Temple and Schur bounds for Mn₂Fe₂ as an open chain of 4

Sites 1, 2 are Mn²⁺ (s = 5/2); sites 3, 4 are Fe³⁺ (s = 5/2). H = Σ J Sᵢ·Sⱼ over 3 bonds (model values, cm⁻¹):
J = 22 on 2–3
J = 16 on 3–4
J = 1 on 1–2
Bound E(S), the lowest energy of total spin S, and find the ground state's spin.

Bounds are rounded outwards (lower ones down, upper ones up), and the squared elements w and the terms of Schur's sum are rounded up. Errors and differences come from the printed numbers.

With S(…) summing spins, H is H₀ = 16 S(2,4)·S₃ plus V = S₁·S₂ + 6 S₂·S₃. If S(2,4) and S(2,3,4) have spins a and b, H₀ has Kambe's levels ε = −8 a(a+1) + 8 b(b+1) − 70. Piece by piece,
  S₂·S(1,3) ≥ −(5/2)×(5 + 1) = −15
  5 S₂·S₃ ≥ −5×(5/2)×(5/2 + 1) = −43.75
Pairs in several pieces get their full J: 5 + 1 = 6 on 2–3. So V ≥ −15 − 43.75 = −58.75.

By Weyl, a sector's nth level is at least its nth ε − 58.75; ρ is this bound for n = 2. Its first Kambe state has ⟨H⟩ = η ≥ E, where each bond of V adds J × projection factors × the dot product of the groups it joins. V's squared elements w to other states follow from 6j symbols, and only nonzero ones are listed. Temple gives E ≥ η − Σw/(ρ − η) if η < ρ. The Schur complement gives E ≥ L if L < ρ and Σ w/(ε − 58.75 − L) ≤ η − L.

S = 0, 6 multiplets: (a, b) = (5, 5/2) at ε = −240, (4, 5/2) at −160, (3, 5/2) at −96, (2, 5/2) at −48, …
  η = −240 + 1×(6/7)×(−35/4) + 6×(1/2)×(−15) = −292.5, and ρ = −218.75.
  To (4, 5/2) at −160: w = (1 − 6)²×275/144 < 47.75
  Temple: E ≥ −292.5 − 47.75/73.75 ≥ −293.148.
  Schur: L = −293.142 works, as 47.75/74.392 ≤ 0.6419 ≤ 0.642.

S = 1, 15 multiplets: (a, b) = (5, 5/2) at ε = −240, (4, 3/2) at −200, (5, 7/2) at −184, (4, 5/2) at −160, …
  η = −240 + 1×(6/7)×(−31/4) + 6×(1/2)×(−15) = −4083/14, between −291.6429 and −291.6428, and ρ = −258.75.
  To (4, 3/2) at −200: w < 1.426
  To (5, 7/2) at −184: w < 0.7654
  To (4, 5/2) at −160: w = (31×1 − 35×6)²×11/7056 < 49.96
  To (4, 7/2) at −104: w < 0.009449
  Temple: E ≥ −291.6429 − 52.160849/32.8928 ≥ −293.229.
  Schur: L = −292.38 works, as 1.426/33.63 + 0.7654/49.63 + 49.96/73.63 + 0.009449/129.63 ≤ 0.0425 + 0.0155 + 0.6786 + 0.0001 = 0.7367 ≤ 0.7371.

S = 2, 21 multiplets: (a, b) = (5, 5/2) at ε = −240, (4, 3/2) at −200, (5, 7/2) at −184, (3, 1/2) at −160, …
  η = −240 + 1×(6/7)×(−23/4) + 6×(1/2)×(−15) = −4059/14, between −289.9286 and −289.9285, and ρ = −258.75.
  To (4, 3/2) at −200: w < 3.667
  To (5, 7/2) at −184: w < 2.067
  To (4, 5/2) at −160: w = (23×1 − 35×6)²×11/7056 < 54.52
  To (4, 7/2) at −104: w < 0.02552
  Temple: E ≥ −289.9286 − 60.27952/31.1785 ≥ −291.862.
  Schur: L = −290.843 works, as 3.667/32.093 + 2.067/48.093 + 54.52/72.093 + 0.02552/128.093 ≤ 0.1143 + 0.043 + 0.7563 + 0.0002 = 0.9138 ≤ 0.9144.

S = 3, 24 multiplets: (a, b) = (5, 5/2) at ε = −240, (4, 3/2) at −200, (5, 7/2) at −184, (3, 1/2) at −160, …
  η = −240 + 1×(6/7)×(−11/4) + 6×(1/2)×(−15) = −4023/14, between −287.3572 and −287.3571, and ρ = −258.75.
  To (4, 3/2) at −200: w = 11/2 = 5.5
  To (5, 7/2) at −184: w < 3.444
  To (4, 5/2) at −160: w = (11×1 − 35×6)²×11/7056 < 61.74
  To (4, 7/2) at −104: w < 0.04252
  Temple: E ≥ −287.3572 − 70.72652/28.6071 ≥ −289.830.
  Schur: L = −288.503 works, as 5.5/29.753 + 3.444/45.753 + 61.74/69.753 + 0.04252/125.753 ≤ 0.1849 + 0.0753 + 0.8852 + 0.0004 = 1.1458 ≤ 1.1458.

Diagonalization certifies −292.99178 ≤ E(0) ≤ −292.99177. Errors from that upper end, relative to η − E ≈ −292.5 + 292.99177 = 0.49177, with Schur and Ritz keeping the lowest Kambe states exactly:
  Weyl: ≥ −298.75 (1171%)
  Temple: ≥ −293.148 (32%)
  1 state: ≥ −293.142 (31%), ≤ −292.5 (100%)
  2 states: ≥ −292.9930 (0.25%), ≤ −292.9872 (0.93%)
  3 states: ≥ −292.99179 (<0.01%), ≤ −292.99174 (<0.01%)
Second-order perturbation theory, −292.5 − 47.75/80 ≈ −293.097, is too low by 21% of η − E.

For other spins Weyl gives E(4) ≥ −298.75 from (5, 5/2), E(5) ≥ −298.75 from (5, 5/2), E(6) ≥ −242.75 from (5, 7/2), and no less for the rest. Schur improves that to E(4) ≥ −285.303 and E(5) ≥ −281.114. So S = 0 is lowest, by between −292.38 + 292.99177 = 0.61177 and −291.6428 + 292.99178 = 1.34898 cm⁻¹.